A Delsarte–Yudin test of a regular simplex with 15 vertices with all antipodes as a ground state of 1/r³ on S¹³

N = 30 classical particles lie on the unit sphere in ℝ¹⁴, and r is the chord between two. The energy E sums 1/r³ over all 435 pairs, and E₀ is its minimum. The candidate is the vectors in ℝ¹⁵ with 1 entry 14 and 14 entries −1, normalized, in the hyperplane of zero sum, together with their negatives.

Bounds are rounded outwards (lower ones down, upper ones up). Unlike other decimals, differences from a bound (also as percentages) use its printed value.

Each has squared length 210. Moving j of the positive entries, in C(1, j) C(14, j) ways, lowers the dot product by 225j, so the inner product of the unit vectors is 1 − (15/14)j. The negatives repeat each count with the opposite sign.

With t = x·y = 1 − r²/2, a pair has f(t) = 1/(2 − 2t)^(3/2). The zonal polynomials of S¹³ are P₁ = t, P₂ = (14t² − 1)/13, P₃ = (16t³ − 3t)/13, P₄ = (96t⁴ − 32t² + 1)/65, … Decimals are calculated from unrounded values, and then rounded.
t | partners n | f | P₂ | P₃ | P₄
−1 | 1 | 0.125 | 1 | −1 | 1
−1/14 | 14 | 0.318794 | −1/14 | 11/686 | 31/2401
1/14 | 14 | 0.395123 | −1/14 | −11/686 | 31/2401
So E/N = ½ Σ n f = 5.05992. The candidate's structure factors S_k = 1 + Σ n P_k are S₁ = 0, S₂ = 0, S₃ = 0, S₄ = 810/343, so it's a 3-design. Any configuration's S_k are sums of squares, and for h = Σ c_k P_k,
2E/N = 30c₀ − h(1) + Σ n (f − h) + Σ_(k≥1) c_k S_k.
A bound needs h ≤ f and c₁, c₂, … ≥ 0.

Interpolating f at its own −1, −1/14, −1/14, 1/14, 1/14 gives Newton coefficients 0.125, 0.208701, 0.255888, 0.336035, 0.417402, and h = 0.406818 + 0.677165 P₁ + 0.749122 P₂ + 0.636392 P₃ + 0.282616 P₄. It proves E₀/N ≥ 4.7262, and misses the candidate by (c₄S₄)/2 ≈ 0.334.

In an ideal 3-design, the 29 partners would have Σt = −1, Σt² = 8/7, Σt³ = −1. Gauss quadrature puts them at the roots of 105t² + 91t − 1, that is at −0.8775, 0.0109, with weights 1.48, 27.52. Let h touch f nearby. The divided differences of f at −6/7, −6/7, 0, 0 are
order 0: 0.139697, 0.139697, 0.353553, 0.353553
order 1: 0.112832, 0.249499, 0.53033
order 2: 0.159445, 0.327636
order 3: 0.196223
Newton's products expand as
t + 6/7 = 6/7 + P₁
(t + 6/7)² = 79/98 + (12/7) P₁ + (13/14) P₂
(t + 6/7)²t = 6/49 + (723/784) P₁ + (78/49) P₂ + (13/16) P₃
So h = 0.38897 + 0.567122 P₁ + 0.460411 P₂ + 0.159431 P₃. The slack f − h = (t + 6/7)²t² f⁽⁴⁾(ξ)/24 is nonnegative, like every derivative of f. Hence E₀/N ≥ (30c₀ − h(1))/2 ≈ (30 × 0.38897 − 1.57593)/2, and
5.0465 ≤ E₀/N ≤ 5.0600.

These bounds differ by 0.0135, which is 1.3% of the 1.02 saved over random positions. Of the slack, 8.1% comes from t = −1, 34.8% from t = −1/14 and 57.1% from t = 1/14. The best of 100 numerical descents has the candidate's energy, to 0.01% of the gap, so its optimality is left open here.

Lower degrees give 4.87 (degree 1, contacts at −0.034) and 5.033 (degree 2, contacts at −1, 0.005).